Lehmann's bounds on four ³B₂ levels of He₃⁴⁺ beside a charge −1 (60° rhombus, R = 1.25 bohr)

Two electrons move in the continuum around fixed point charges: He(1), He(2), He(3) and X go round a rhombus of side R, whose angle at He(1) is 60°, where R = 1.25. In atomic units Ĥ = h₁ + h₂ + 1/r₁₂, with h = −∇²/2 − 2/r_He(1) − 2/r_He(2) − 2/r_He(3) + 1/r_X. Energies omit the Coulomb energy among the centres, −3·2/1.25 + 2·4/1.25 + 4/2.165 ≈ 3.448. The point group is C2v, with He(1) at (0, 1.08, −0.09), He(2) at (0, 0, 0.54), He(3) at (0, −1.08, −0.09) and X at (0, 0, −0.71). In the sector ³B₂ (transforming like y), the levels are E₀ ≤ E₁ ≤ …, with each multiplet counted once. Enclose the lowest few together.

Energy bounds are rounded outwards (lower ones and ρ down, upper ones up), and certified gaps are rounded up. Heights above E₀ and their percentages come from the printed bounds.

The states of h below −0.58 are counted by the eigenvalues above 1 of its Birman–Schwinger kernel. Expanding that in 2024 Sturmians, with a bound on the rest, shows that eigenvalue number 31 is at most 0.981, so there are only 30: 13×a₁ + 7×b₂ + 7×b₁ + 3×a₂. Gaussian orbitals |i⟩ approximate those, and 3×b₂ + 4×a₁ + a₂ + 2×b₁ more allow for correlation. Bounds on their residuals prove h ≥ Σ eᵢ|i⟩⟨i| − 0.58(1 − P), where P projects on all 40. These are the main ones used below, with their radius about the centre of |charge|, their mean inverse distance from each kind of centre (which shows where they sit) and their e:

orbital | √⟨r²⟩ | ⟨1/r_He(1)⟩ | ⟨1/r_He(2)⟩ | ⟨1/r_X⟩ | e
1a₁ | 0.972 | 0.97 | 1.80 | 0.82 | −4.584
1b₂ | 1.31 | 1.32 | 0.83 | 0.75 | −3.587
2a₁ | 1.36 | 1.11 | 1.26 | 0.72 | −2.893
3a₁ | 2.1 | 0.55 | 0.77 | 0.55 | −1.885
2b₂ | 2.3 | 0.59 | 0.59 | 0.48 | −1.517
3b₂ | 2.8 | 0.50 | 0.46 | 0.43 | −1.357
4b₂ | 3.4 | 0.39 | 0.37 | 0.36 | −0.867
5b₂ | 4.4 | 0.31 | 0.31 | 0.28 | −0.814

Without repulsion a configuration has its bare energy, the sum of its e. A state with an electron outside P is only known to lie above −4.584 − 0.58 = −5.164, a ceiling on every bound from these orbitals. Bazley's projection restores part of the repulsion: by Cauchy–Schwarz, 1/r₁₂ is at least the operator that is (Q r₁₂ Q)⁻¹ on a set Q of configurations and 0 elsewhere, so that replacement lowers every level.

Alone in Q, a configuration is lifted by 1/⟨r₁₂⟩, which is less than its true ⟨1/r₁₂⟩, while the others stay at their bare energies. The lowest few are:

sector | configuration | bare | ⟨r₁₂⟩ | bare + 1/⟨r₁₂⟩ | ⟨1/r₁₂⟩
³B₂ | 1a₁ 1b₂ | −4.584 − 3.587 = −8.171 | 1.772 | −7.61 | 0.644
³B₂ | 1b₂ 2a₁ | −3.587 − 2.893 = −6.480 | 2.088 | −6.00 | 0.568
³B₂ | 1a₁ 2b₂ | −4.584 − 1.517 = −6.101 | 2.173 | −5.64 | 0.546
³B₂ | 1a₁ 3b₂ | −4.584 − 1.357 = −5.941 | 2.831 | −5.59 | 0.425
³B₂ | 1b₂ 3a₁ | −3.587 − 1.885 = −5.472 | 2.327 | −5.04 | 0.524
³B₂ | 1a₁ 4b₂ | −4.584 − 0.867 = −5.451 | 3.367 | −5.15 | 0.360
³B₂ | 1a₁ 5b₂ | −4.584 − 0.814 = −5.398 | 4.058 | −5.15 | 0.301

That projection supplies a ρ ≤ Eₙ. Take the lowest n Ritz functions ψ of K correlated Gaussians, with upper bounds λ and residuals r = (Ĥ − λ)ψ. If their matrix of (Ĥ − x)(Ĥ − ρ) has k negative eigenvalues, then at least k levels lie between x and ρ, so Eₙ₋ₖ > x. That is Lehmann's bound. Even with half its kinetic energy, h is certified to stay above −7.1. So with T the electrons' kinetic energy and any s > 0, Ĥ + c ≥ (T + s)/2 for c = 14.2 + s/2. Dividing the product by Ĥ + c gives a weighted bound, in which (ρ + c)μ takes the place of ‖r‖² when x is near λ, for a certified μ ≥ 2⟨r|(T + s)⁻¹|r⟩. For comparison, "one by one" estimates the gap from applying that to single functions from the top down, each taking as its ρ the better of the result for the level above and Bazley's bound on it.

³B₂ has 17·10 (a₁⊗b₂) + 9·4 (b₁⊗a₂) = 206 configurations. With Q made from the lowest orbitals:

orbitals | size of Q | E₀ ≥ | E₁ ≥ | E₂ ≥ | E₃ ≥ | E₄ ≥
2 | 1 | −7.607 | −6.480 | −6.101 | −5.941 | −5.472
3 | 2 | −7.592 | −6.101 | −5.976 | −5.941 | −5.472
6 | 4 | −7.584 | −6.101 | −5.976 | −5.941 | −5.451
9 | 13 | −7.577 | −5.964 | −5.646 | −5.569 | −5.451
13 | 21 | −7.577 | −5.960 | −5.645 | −5.566 | −5.451
30 | 112 | −7.572 | −5.955 | −5.634 | −5.555 | ceiling
35 | 163 | −7.566 | −5.941 | −5.625 | −5.547 | ceiling
40 | 206 | −7.555 | −5.928 | −5.620 | −5.541 | ceiling

Take n = 4, ρ = −5.164, s = 5 and c = 16.7. In brackets is each Ritz value's gap to its weighted lower bound, with both rounded outwards:

K | λ₀ | λ₁ | λ₂ | λ₃ | seconds
8 | −7.365 (8.254) | −5.675 (9.234) | −5.229 (4.689) | −5.191 (3.229) | 0.6
16 | −7.474 (3.059) | −5.819 (3.770) | −5.457 (2.533) | −5.417 (2.201) | 1.4
32 | −7.523 (0.192) | −5.887 (1.792) | −5.566 (1.371) | −5.483 (1.002) | 3.2
64 | −7.537 (0.045) | −5.905 (0.190) | −5.598 (0.440) | −5.521 (0.419) | 9.2
128 | −7.5414 (0.0092) | −5.910 (0.039) | −5.605 (0.093) | −5.527 (0.103) | 28
256 | −7.5420 (0.0018) | −5.9114 (0.0070) | −5.607 (0.018) | −5.529 (0.019) | 110

At K = 256, the certified gaps compare with the estimates from the matrix's diagonal alone:

level | ‖r‖²/(ρ − λ) | unweighted gap | μ(ρ + c)/(ρ − λ) | weighted gap | one by one
E₀ | 0.940/2.3780 ≈ 0.40 | 0.45 | 0.000340·11.536/2.3780 ≈ 0.0016 | 0.0018 | 0.0023
E₁ | 1.05/0.7474 ≈ 1.4 | 1.6 | 0.000449·11.536/0.7474 ≈ 0.0069 | 0.0070 | 0.017
E₂ | 0.741/0.443 ≈ 1.7 | 1.7 | 0.000668·11.536/0.443 ≈ 0.017 | 0.018 | 0.11
E₃ | 0.671/0.365 ≈ 1.8 | 1.7 | 0.000580·11.536/0.365 ≈ 0.018 | 0.019 | 0.018

level | leading configurations (uncertified) | best enclosure | height above E₀
E₀ | 1a₁ 1b₂ 99% | [−7.5438, −7.5420] | —
E₁ | 1b₂ 2a₁ 98% | [−5.9184, −5.9114] | [1.6236, 1.6324] (±0.27%)
E₂ | 1a₁ 2b₂ 75%, 1a₁ 3b₂ 19% | [−5.620, −5.607] (Bazley's) | [1.9220, 1.9368] (±0.38%)
E₃ | 1a₁ 3b₂ 75%, 1a₁ 2b₂ 18% | [−5.541, −5.529] (Bazley's) | [2.0010, 2.0148] (±0.34%)